Classical Heisenberg spins on the lattice of corner-sharing octahedra, with J₁, J₂′ and J₃

The infinite lattice of corner-sharing octahedra consists of the integer points (x, y, z) with exactly one odd coordinate, with metric R² = x² + y² + z². Each site has a classical unit vector S in three dimensions, and H = Σ J Sᵢ·Sⱼ, counting each pair once, with couplings labelled by symmetry class.

class | R² | example | pairs per site
1 | 2 | (1,0,0) to (0,1,0) | 4
2′ | 4 | (−1,0,0) to (1,0,0), ends share 4 class-1 neighbours | 1
3 | 6 | (2,1,0) to (0,0,1) | 8

Bound the ground-state energy per site, E₀, for (J₁, J₂′, J₃) = (−10, 11, 2), (3, 2, −2), (−10, 5, 3) and (−5, 1, −1).

Decimal bounds are rounded outwards (lower ones down, upper ones up). The field that saturates the spins is rounded up, and gaps come from the printed bounds.

The Luttinger–Tisza method relaxes |S| = 1 on every site to ⟨|S|²⟩ = 1 on average. The energy is then a quadratic form in Fourier modes, so E₀ ≥ min λ(k), where λ is the lowest eigenvalue of Λ = ½ Σ J e^(ik·r), summed over the separations r from one sublattice to another. Here k·r = ux + vy + wz, and the sublattices are those of (0,0,1), (0,1,0) and (1,0,0). The nonzero upper entries are
Λ₁₁ = J₂′ cos 2w
Λ₁₂ = 2J₁ cos v cos w + 4J₃ cos 2u cos v cos w
Λ₁₃ = 2J₁ cos u cos w + 4J₃ cos u cos 2v cos w
Λ₂₂ = J₂′ cos 2v
Λ₂₃ = 2J₁ cos u cos v + 4J₃ cos u cos v cos 2w
Λ₃₃ = J₂′ cos 2u

Symmetric points of the zone, with some exact eigenvalues, are:
k₁ = (0°, 0°, 0°): J₂′ − 2J₁ − 4J₃ (×2), 4J₁ + J₂′ + 8J₃
k₂ = (90°, 0°, 0°): 2J₁ + J₂′ − 4J₃, −J₂′, J₂′ + 4J₃ − 2J₁
k₃ = (90°, 90°, 0°): −J₂′ (×2), J₂′
k₄ = (90°, 90°, 90°): −J₂′ (×3)

For (−10, 11, 2), in terms of each class's mean C = ⟨Sᵢ·Sⱼ⟩, the energy per site is E = −40C₁ + 11C₂′ + 16C₃ ≥ −67. A squared sum of the spins a, b, c, … of a cluster is never negative, and averaging it over the cluster's symmetry images constrains these means. Brackets give the classes of its pairs. Elaborate squares can do better than simple ones, but are listed only where they match the best bound from λ.
On the tetrahedron a (0,−1,0), b (1,0,0), c (0,1,0), d (2,0,1) [ab, bc, bd in class 1; ac in 2′; ad, cd in 3], L₁ = ⟨|a − 2b + c + d|²⟩ = 7 − 12C₁ + 2C₂′ + 4C₃ ≥ 0.
On the square a (0,−1,0), b (−1,0,0), c (1,0,0), d (0,1,0) [ab, ac, bd, cd in 1; ad, bc in 2′], ⟨|b + c − a − d|²⟩ = 4 − 8C₁ + 4C₂′, so L₂ = 1 − 2C₁ + C₂′ ≥ 0.
On a (2,0,−1), b (0,−1,0), c (1,0,0), d (0,1,0), e (2,0,1) [ac, bc, cd, ce in 1; ae, bd in 2′; ab, ad, be, de in 3], ⟨|a + b − 2c + d + e|²⟩ = 8 − 16C₁ + 4C₂′ + 8C₃, so L₃ = 2 − 4C₁ + C₂′ + 2C₃ ≥ 0. So E + 41/2 = (1/2)L₁ + 3L₂ + 7L₃ ≥ 0.
In floating point, λ = −13, −17, −11, −11 at the symmetric points. The least found is −20.0313, at k = (43.2°, 43.2°, 43.2°). A grid of N steps along each reciprocal period misses at most B(2π/N)²/8, where B sums bounds on Λ's second derivatives in those phases. With B = 75, the grids N = 8, 64, 8192 (refined only where needed, in interval arithmetic) have the least λ = −20, −20.0253, −20.0312, and so prove E₀ ≥ −25.8, −20.116, −20.0313, in 3 s.
Coplanar spins at azimuth k·r + φ on the site at r (one φ for each sublattice), with k = (43.2°, 43.2°, 43.2°), φ = (0°, 0°, 0°), all at polar angle 90° (as whenever none is given), have C = (0.531395, 0.062791, 0.033367) and E ≤ −20.0312. So −20.0313 ≤ E₀ ≤ −20.0312. Relative to the size of the upper bound, the gaps were 234% (bonds), 2.3% (squares) and 0.00050% (Luttinger–Tisza, all from the grid and rounding). The lower bound used only ⟨|S|²⟩ = 1, so it holds for every mode. The uniform mode has eigenvalue −13, so at magnetization M, E ≥ −20.0313 + 7.0313M², and a field h ≥ 14.07, which adds −hM, saturates the spins.

For (3, 2, −2), E = 12C₁ + 2C₂′ − 16C₃ ≥ −30.
On (1,0,0), (0,1,0), (0,0,1) [all pairs in class 1], ⟨|a + b + c|²⟩ = 3 + 6C₁, so L₄ = 1 + 2C₁ ≥ 0.
On the tetrahedron a (0,0,−1), b (2,1,0), c (1,2,0), d (0,0,1) [bc in 1; ad in 2′; ab, ac, bd, cd in 3], ⟨|2b + 2c − a − d|²⟩ = 10 + 8C₁ + 2C₂′ − 16C₃, so L₅ = 5 + 4C₁ + C₂′ − 8C₃ ≥ 0. So E + 12 = 2L₄ + 2L₅ ≥ 0.
Here λ = −2, −12, −2, −2 at the symmetric points. The least found is −12, at k₂.
Coplanar spins with k = (90°, 0°, 0°), φ = (0°, 180°, 180°) have C = (−1/3, 1/3, 1/3) and E = −26/3. Noncoplanar spins, optimized in the 24-site cell with periods (4,0,0), (0,4,0), (0,0,4) (directions not listed), have C = (−1/2, 1, 1/2) and E = −12. So E₀ = −12. The gaps were 150% (bonds) and 0 (squares).

For (−10, 5, 3), E = −40C₁ + 5C₂′ + 24C₃ ≥ −69.
On (1,2,0), (0,0,1), (2,1,2) [all pairs in class 3], ⟨|a + b + c|²⟩ = 3 + 6C₃, so L₆ = 1 + 2C₃ ≥ 0. So E + 27 = 10L₃ + 2L₆ + 5(1 − C₂′) ≥ 0.
Here λ = −11, −27, −5, −5 at the symmetric points. The least found is −27, at k₂.
Coplanar spins with k = (74°, 0°, 0°), φ = (0°, 0°, 0°) have C = (0.517092, 0.383984, −0.098924) and E ≤ −21.1379. Noncoplanar spins, optimized in the 24-site cell with periods (4,0,0), (0,4,0), (0,0,4) (directions not listed), have C = (1/2, 1, −1/2) and E = −27. So E₀ = −27. The gaps were 156% (bonds) and 0 (squares).

For (−5, 1, −1), E = −20C₁ + C₂′ − 8C₃ ≥ −29. Better, E + 27 = L₂ + 18(1 − C₁) + 8(1 − C₃) ≥ 0.
Here λ = −27, −5, −1, −1 at the symmetric points. The least found is −27, at k₁.
Collinear spins with k = (0°, 0°, 0°), φ = (0°, 0°, 0°) have C = (1, 1, 1) and E = −27. So E₀ = −27. The gaps were 7.4% (bonds) and 0 (squares).